Three electrons on a ring with a well

Three electrons (ħ = m = 1) move in the continuum on a ring of circumference 8, with −4 ≤ x ≤ 4, in the potential v(x) = −χ[−0.25, 0.25], where χ is 1 on its interval and 0 elsewhere. They have the softened Coulomb repulsion w(r) = 1/√(r² + 1) along the chord r = (8/π)|sin(πΔx/8)|. E is the lowest doublet without flux. What does a flux Φ of half a quantum do?

Bounds, including those on w and one-electron levels, are rounded outwards (lower ones down, upper ones up). Tabulated gaps come from the printed numbers.

The lowest one-electron levels are:
Φ | orbital | free wavenumber | energy to first order in v | certified at least
0 | 1 | 0 | 0 − 0.063 | −0.117
0 | 2, 3 | ±(1/4)π | 0.308 − 0.063 ± 0.061 | 0.197, 0.306
0 | 4, 5 | ±(1/2)π | 1.234 − 0.063 ± 0.056 | 1.123, 1.227
½ | 1, 2 | ±(1/8)π | 0.077 − 0.063 ± 0.062 | −0.096, 0.076
½ | 3, 4 | ±(3/8)π | 0.694 − 0.063 ± 0.059 | 0.582, 0.690
Dropping w gives E ≥ −2 × 0.117 + 0.197 = −0.037, and w ≥ w(8/π) ≥ 0.365 for each of three pairs raises that to 1.058.

A preliminary trial state gives E ≤ 1.52. Bazley's inequality w ≥ P[P(w + c)⁻¹P]⁻¹P − c holds for any projection P and shift c > 0. If P keeps the orbital products with energy under the cutoff 1.52 + 3c, all others stay at or above 1.52, and a finite matrix gives the bound. Projected singly, the pairs in the orbitals (1,1,2), even or odd under exchange, would trade means for harmonic means:
pair | number | ⟨w⟩ | 1/⟨1/(w + 0.05)⟩ − 0.05
(1,1) even | 1 | 0.646 | 0.580
(1,2) odd | 1.5 | 0.523 − 0.098 ≈ 0.425 | 0.414
(1,2) even | 0.5 | 0.523 + 0.098 ≈ 0.621 | 0.550
First order is about −0.037 + 0.646 + 1.5 × 0.425 + 0.5 × 0.621 ≈ 1.557. The cutoff 1.67 keeps 22 doublets and gives 1.507. The best trial state's main configurations in the first eight orbitals have these uncertified weights.
orbitals | energy | in that matrix's lowest state | in the best trial state
(1,1,2) | −2 × 0.117 + 0.197 = −0.037 | 0.9570 | 0.9510
(1,2,2) | −0.117 + 2 × 0.197 = 0.277 | 0.0132 | 0.0162
(2,3,3) | 0.197 + 2 × 0.306 = 0.809 | 0.0112 | 0.0125
(1,3,3) | −0.117 + 2 × 0.306 = 0.495 | 0.0064 | 0.0057
(1,2,4) | −0.117 + 0.197 + 1.123 = 1.203 | 0.0043 | 0.0047
(1,1,4) | −2 × 0.117 + 1.123 = 0.889 | 0.0041 | 0.0044
(1,3,5) | −0.117 + 0.306 + 1.227 = 1.416 | 0.0034 | 0.0037
all others | – | 0.0004 | 0.0018

Rayleigh–Ritz gives upper bounds, and gaps are relative to w's effect, 1.55.
c | cutoff | states | lower | upper | gap | time
0.05 | 1.67 | 22 | 1.507 | 1.521 | 0.90% | 50 ms
0.7 | 3.62 | 58 | 1.5152 | 1.5174 | 0.14% | 50 ms
2 | 7.52 | 168 | 1.51654 | 1.51672 | 0.012% | 80 ms
5 | 16.52 | 569 | 1.516627 | 1.516678 | 0.0033% | 0.34 s
10 | 31.52 | 1458 | 1.516628 | 1.516677 | 0.0032% | 2.0 s
At the fixed cutoff 16.52, c = 0.25 gives 1.516613, c = 2.5 gives 1.516625, c = 5 gives 1.516627 and c = 5.5 gives only the omitted states' 16.52 − 3 × 5.5 = 0.02. Altogether 1.516628 ≤ E ≤ 1.516677. Even without w, the enclosures of the orbital energies would leave a gap of 5.4×10⁻⁵.

The same method encloses the other states.
state | bound without w | main orbitals and weight | lower | upper | minus E
lowest quartet at Φ = 0 | 0.386 | (1,2,3), over 99% | 1.764947 | 1.764980 | [0.248270, 0.248352]
lowest doublet at Φ = ½ | −0.116 | (1,1,2), 94% | 1.451081 | 1.451129 | [−0.065596, −0.065499]
lowest quartet at Φ = ½ | 0.562 | (1,2,3), over 99% | 1.934807 | 1.934846 | [0.418130, 0.418218]
The flux lowers the ground state by between 0.065499 and 0.065596. The ground state is a doublet at both fluxes.

Other repulsions give:
w | ground state at Φ = 0 | at Φ = ½ | shift
0.1/√(r² + 1) | doublet [0.12216, 0.12222] | doublet [0.04775, 0.04782] | [−0.07447, −0.07434]
0.25/√(r² + 1) | doublet [0.35905, 0.35912] | doublet [0.28725, 0.28731] | [−0.07187, −0.07174]
0.5/√(r² + 1) | doublet [0.74975, 0.74981] | doublet [0.68104, 0.68110] | [−0.06877, −0.06865]
1.5/√(r² + 1) | doublet [2.26570, 2.26576] | doublet [2.20124, 2.20130] | [−0.06452, −0.06440]